Lowest level of a polyomino of 18 squares with attractive walls

· · · A · · ·
B C D E · · ·
F G H I J K L
M N O P Q R ·

In the union of these 18 unit squares, a particle has the energy ∫|∇ψ|² + ∮αψ², so that ∂ψ/∂n + αψ = 0 on the boundary. Here α = −1 on every wall. Bound the lowest eigenvalue λ, in the continuum. Also bound s = ∫ψ² over the walls with α = −1, for the normalized ground state.

Bounds are rounded outwards (lower ones down, upper ones up). Gaps and the bounds on s come from the printed numbers.

A constant ψ gives λ ≤ (−1×22)/18 = −11/9. Along a straight run of squares, the energy per unit probability is at least the lowest level of an interval with the same length and end coefficients.

direction | runs | length | α at the ends | level ≥
along x | A | 1 | −1, −1 | −2.383
along x | BCDE | 4 | −1, −1 | −1.067
along x | FGHIJKL | 7 | −1, −1 | −1.004
along x | MNOPQR | 6 | −1, −1 | −1.010
along y | AEIP | 4 | −1, −1 | −1.067
along y | BFM, CGN, DHO | 3 | −1, −1 | −1.170
along y | JQ, KR | 2 | −1, −1 | −1.440
along y | L | 1 | −1, −1 | −2.383

No square's two runs are cheaper than A's, so slicing gives λ ≥ −3.45.

From above, try a piecewise bilinear ψ with these corner values:

 ·  ·  ·  2  2  ·  ·  ·
 0  0  0  0  1  ·  ·  ·
 0  0  0  0  0  2  7 20
 0  0  0  0  0  1  5 20
 0  0  0  0  0  2  4  ·

Summed over A to R, ∫|∇ψ|² = (16 + 0 + 0 + 0 + 4 + 0 + 0 + 0 + 0 + 16 + 136 + 1186 + 0 + 0 + 0 + 0 + 16 + 58)/6 = 716/3 and ∫ψ² = (64 + 0 + 0 + 0 + 4 + 0 + 0 + 0 + 0 + 28 + 574 + 6676 + 0 + 0 + 0 + 0 + 28 + 352)/36 = 3863/18. The integral of ψ² is 834 where α = −1. So λ ≤ −10716/3863 ≤ −2.774.

Hersch's method gives each shared edge its own number p, and adds p∫ψ² over that edge to the energy on one side and −p∫ψ² on the other, which changes nothing in total. Each square then separates into intervals with these Robin coefficients at their ends (α at walls), and λ is at least the lowest square's level. The table gives each interval's two coefficients and its ground state, with rounded constants and coordinates measured within the square, and adds up the exact levels, each rounded down.

square | x ends: ground state | y ends: ground state | level ≥
A | (−1, −1): cosh(1.54x − 0.77) | (1.49, −1): sinh(0.931y + 0.73) | −2.383 − 0.867 = −3.250
B | (−1, −0.84): cosh(1.47(1−x) − 0.65) | (0.8, −1): cosh(1.03y + 1.0) | −2.173 − 1.067 = −3.240
C | (0.84, −1.44): cosh(1.48x + 0.64) | (0.89, −1): cosh(1.02y + 1.4) | −2.196 − 1.036 = −3.232
D | (1.44, −1.51): cosh(1.51x + 1.8) | (1.17, −1): sinh(0.974y + 1.2) | −2.292 − 0.950 = −3.242
E | (1.51, −1): sinh(0.928x + 0.72) | (0.67, −1.49): cosh(1.54y + 0.46) | −0.862 − 2.386 = −3.248
F | (−1, −0.76): cosh(1.44(1−x) − 0.59) | (−0.14, −0.8): cosh(1.08y − 0.13) | −2.078 − 1.169 = −3.247
G | (0.76, −1.38): cosh(1.43x + 0.59) | (0.07, −0.89): cosh(1.09y + 0.064) | −2.043 − 1.183 = −3.226
H | (1.38, −1.21): sinh(1.19x + 1.3) | (−0.03, −1.17): cosh(1.35y − 0.022) | −1.426 − 1.817 = −3.243
I | (1.21, −1.59): cosh(1.61x + 0.98) | (0.28, −0.67): cosh(0.812y + 0.36) | −2.587 − 0.660 = −3.247
J | (1.59, −1.44): sinh(1.43x + 1.5) | (0.5, −1): cosh(1.09y + 0.50) | −2.049 − 1.184 = −3.233
K | (1.44, −1.49): cosh(1.49x + 2.0) | (0.94, −1): cosh(1.01y + 1.7) | −2.229 − 1.020 = −3.249
L | (1.49, −1): sinh(0.931x + 0.73) | (−1, −1): cosh(1.54y − 0.77) | −0.867 − 2.383 = −3.250
M | (−1, −0.58): cosh(1.37(1−x) − 0.45) | (−1, 0.14): cosh(1.17(1−y) + 0.12) | −1.889 − 1.359 = −3.248
N | (0.58, −1.25): cosh(1.32x + 0.47) | (−1, −0.07): cosh(1.22(1−y) − 0.058) | −1.746 − 1.484 = −3.230
O | (1.25, −1.34): cosh(1.35x + 1.6) | (−1, 0.03): cosh(1.19(1−y) + 0.025) | −1.814 − 1.422 = −3.236
P | (1.34, −1.27): sinh(1.26x + 1.8) | (−1, −0.28): cosh(1.28(1−y) − 0.22) | −1.598 − 1.630 = −3.228
Q | (1.27, −1.2): sinh(1.19x + 1.7) | (−1, −0.5): cosh(1.35(1−y) − 0.39) | −1.424 − 1.813 = −3.237
R | (1.2, −1): sinh(0.970x + 1.1) | (−1, −0.94): cosh(1.52(1−y) − 0.72) | −0.941 − 2.300 = −3.241

Hence λ ≥ −3.250, set by A and L. Subdividing tightens this. Each row below uses the optimal p on its grid for the lower bound, and Rayleigh–Ritz with piecewise biquadratic functions for the upper one. Graded parts grow as 1:3:5:… from both ends.

parts per side | numbers p | functions | lower | upper | gap/(−upper) | time
1 | 25 | 95 | −3.248 | −3.206 | 1.3% | 9 ms
2 equal | 122 | 333 | −3.230 | −3.213 | 0.53% | 20 ms
4 graded | 532 | 1241 | −3.2205 | −3.2162 | 0.13% | 60 ms
8 graded | 2216 | 4785 | −3.2178 | −3.2166 | 0.037% | 0.2 s
16 graded | 9040 | 18785 | −3.21705 | −3.21676 | 0.0090% | 1.1 s

If α = −1 is changed to β, the old ground state shows that the new level is at most −3.21676 + (β + 1)s.

β | lower | upper | hence
−1.5 | −6.0740 | −6.0734 | s ≤ 5.72
−1.1 | −3.7287 | −3.7281 | s ≤ 5.12
−0.9 | −2.7357 | −2.7352 | s ≥ 4.81
−0.5 | −1.1213 | −1.1210 | s ≥ 4.19

The best biquadratic trial state has s = 4.97, with 43.6% along the right of L, 28.7% along the top of JKL, 24.3% along the bottom of L, 1.5% along the right of R and 1.9% along the other six.